Consistent marginals for the spin-½ XXZ chain with a Dzyaloshinskii–Moriya term

Each site n ∈ ℤ has a spin Sₙ of length ½ (ħ = 1), and

H = Σₙ [SˣₙSˣₙ₊₁ + SʸₙSʸₙ₊₁ + 1.5 SᶻₙSᶻₙ₊₁ + 0.25 (SᶻₙSˣₙ₊₁ − SˣₙSᶻₙ₊₁)].

Bound the ground-state energy per site, e, by requiring a cluster's density matrix to look translation invariant.

Gaps and percentages come from the printed, rounded numbers, unless stated otherwise.

On S₁…S₅, sharing each term equally among its copies gives

K = (1/4) (Sˣ₁Sˣ₂ + Sʸ₁Sʸ₂ + Sˣ₂Sˣ₃ + Sʸ₂Sʸ₃ + Sˣ₃Sˣ₄ + Sʸ₃Sʸ₄ + Sˣ₄Sˣ₅ + Sʸ₄Sʸ₅) + (3/8) (Sᶻ₁Sᶻ₂ + Sᶻ₂Sᶻ₃ + Sᶻ₃Sᶻ₄ + Sᶻ₄Sᶻ₅) + (1/16) (Sᶻ₁Sˣ₂ − Sˣ₁Sᶻ₂ + Sᶻ₂Sˣ₃ − Sˣ₂Sᶻ₃ + Sᶻ₃Sˣ₄ − Sˣ₃Sᶻ₄ + Sᶻ₄Sˣ₅ − Sˣ₄Sᶻ₅),

whose translates add up to H. The lowest of the 32 levels of K is −0.57484. So e ≥ −0.5749 (bounds are verified and rounded outwards). Averaged over translations, the true state has the same reduced density matrix (marginal) on S₁…S₄ and S₂…S₅, and minimizing ⟨K⟩ under that condition raises the bound to −0.5543. To see what matters, each row below requires one more operator to have the same mean on all its copies in the cluster. Each was picked for its gain and simplicity, from up to 13 tried at that step.

operator | copies' means in the previous optimal density matrix | e ≥ | part of the full gain so far | lost if only this row is dropped (from unrounded values)
SˣₙSˣₙ₊₁ + SʸₙSʸₙ₊₁ | −0.36, −0.23, −0.23, −0.36 | −0.5600 | 72% | 16%
SᶻₙSᶻₙ₊₁ | −0.180, −0.168, −0.168, −0.180 | −0.5587 | 79% | 1%
SᶻₙSˣₙ₊₁ | −0.037, −0.022, −0.023, −0.050 | −0.5577 | 83% | 6%
SᶻₙSˣₙ₊₁ − SˣₙSᶻₙ₊₁ | −0.071, −0.061, −0.056, −0.050 | −0.5567 | 88% | 7%
SᶻₙSˣₙ₊₃ | −0.038, −0.049 | −0.5563 | 90% | 2%

The multipliers of these conditions add terms that cancel between translates. Rounded, they give the certificate

K′ = 0.1 (Sˣ₁Sˣ₂ + Sʸ₁Sʸ₂) + 0.4 (Sˣ₂Sˣ₃ + Sʸ₂Sʸ₃) + 0.35 (Sˣ₃Sˣ₄ + Sʸ₃Sʸ₄) + 0.15 (Sˣ₄Sˣ₅ + Sʸ₄Sʸ₅) + 0.35 Sᶻ₁Sᶻ₂ + 0.3 Sᶻ₂Sᶻ₃ + 0.55 Sᶻ₃Sᶻ₄ + 0.3 Sᶻ₄Sᶻ₅ − 0.1 (Sᶻ₁Sˣ₂ − Sˣ₁Sᶻ₂) + 0.35 (Sᶻ₂Sˣ₃ − Sˣ₂Sᶻ₃) − 0.25 (Sᶻ₃Sˣ₄ − Sˣ₃Sᶻ₄) + 0.25 (Sᶻ₄Sˣ₅ − Sˣ₄Sᶻ₅) + 0.3 Sᶻ₁Sˣ₂ − 0.55 Sᶻ₂Sˣ₃ + 0.6 Sᶻ₃Sˣ₄ − 0.35 Sᶻ₄Sˣ₅ + 0.05 Sᶻ₁Sˣ₄ − 0.05 Sᶻ₂Sˣ₅.

The lowest of the 32 levels of K′ is −0.5573. So e ≥ −0.5573. The last row's −0.5563 uses the multipliers before rounding, and the full −0.5543 uses all the conditions, in separate certificates.

Matrix-product states of bond dimension χ give e ≤ −0.513 (χ = 2), −0.525 (χ = 4) and −0.529 (χ = 8 to 32). The best product state found has −0.375, so the correlation energy is about 0.154. The table's three lower bounds impose no condition, equal means for the terms of H, and equal marginals. The gap from the third to −0.529 is given relative to the correlation energy.

cluster | states | no condition | terms of H | marginals | gap | time
S₁S₂ | 4 | −0.888 | −0.888 | −0.888 | 233% | 0.2 s
S₁S₂S₃ | 8 | −0.596 | −0.596 | −0.593 | 42% | 0.01 s
S₁…S₄ | 16 | −0.641 | −0.595 | −0.593 | 42% | 0.01 s
S₁…S₅ | 32 | −0.5749 | −0.558 | −0.5543 | 16% | 0.02 s
S₁…S₆ | 64 | −0.594 | −0.5574 | −0.5542 | 16% | 0.1 s
S₁…S₇ | 128 | −0.564 | −0.546 | −0.543 | 9.1% | 2 s

Hence −0.543 ≤ e ≤ −0.529. The lower bound comes from the marginals on S₁…S₇, by a separate certificate that is not printed. On S₁…S₇, operators outside H close 18% of the gap left at −0.546.

uncertified mean | optimum on 5 spins | on 7 | trial state
SˣₙSˣₙ₊₁ + SʸₙSʸₙ₊₁ | −0.298 | −0.285 | −0.268
SᶻₙSᶻₙ₊₁ | −0.161 | −0.161 | −0.165
SᶻₙSˣₙ₊₁ − SˣₙSᶻₙ₊₁ | −0.059 | −0.060 | −0.054
SᶻₙSˣₙ₊₁ | −0.029 | −0.030 | −0.027
SᶻₙSˣₙ₊₃ | −0.044 | −0.038 | −0.029

The optimum has entropy 1.07 bits on S₁…S₅ but 1.33 on S₁…S₄, a drop that no translation-invariant state can have. On S₁…S₇ the drop is 0.26 bits.

With coefficient g on O = SᶻₙSˣₙ₊₁ − SˣₙSᶻₙ₊₁, equal marginals within S₁…S₆ and freshly optimized trial states with χ ≤ 16 give:

g | e ≥ | e ≤ | product state | gap | ⟨O⟩ at the optimum | in the trial state
0.125 | −0.551 | −0.524 | −0.375 | 18% | −0.0003 | −0.024
0.25 | −0.5542 | −0.529 | −0.375 | 16% | −0.060 | −0.054
0.375 | −0.564 | −0.537 | −0.375 | 17% | −0.092 | −0.083
0.5 | −0.578 | −0.550 | −0.375 | 16% | −0.121 | −0.110
0.75 | −0.615 | −0.583 | −0.375 | 15% | −0.162 | −0.156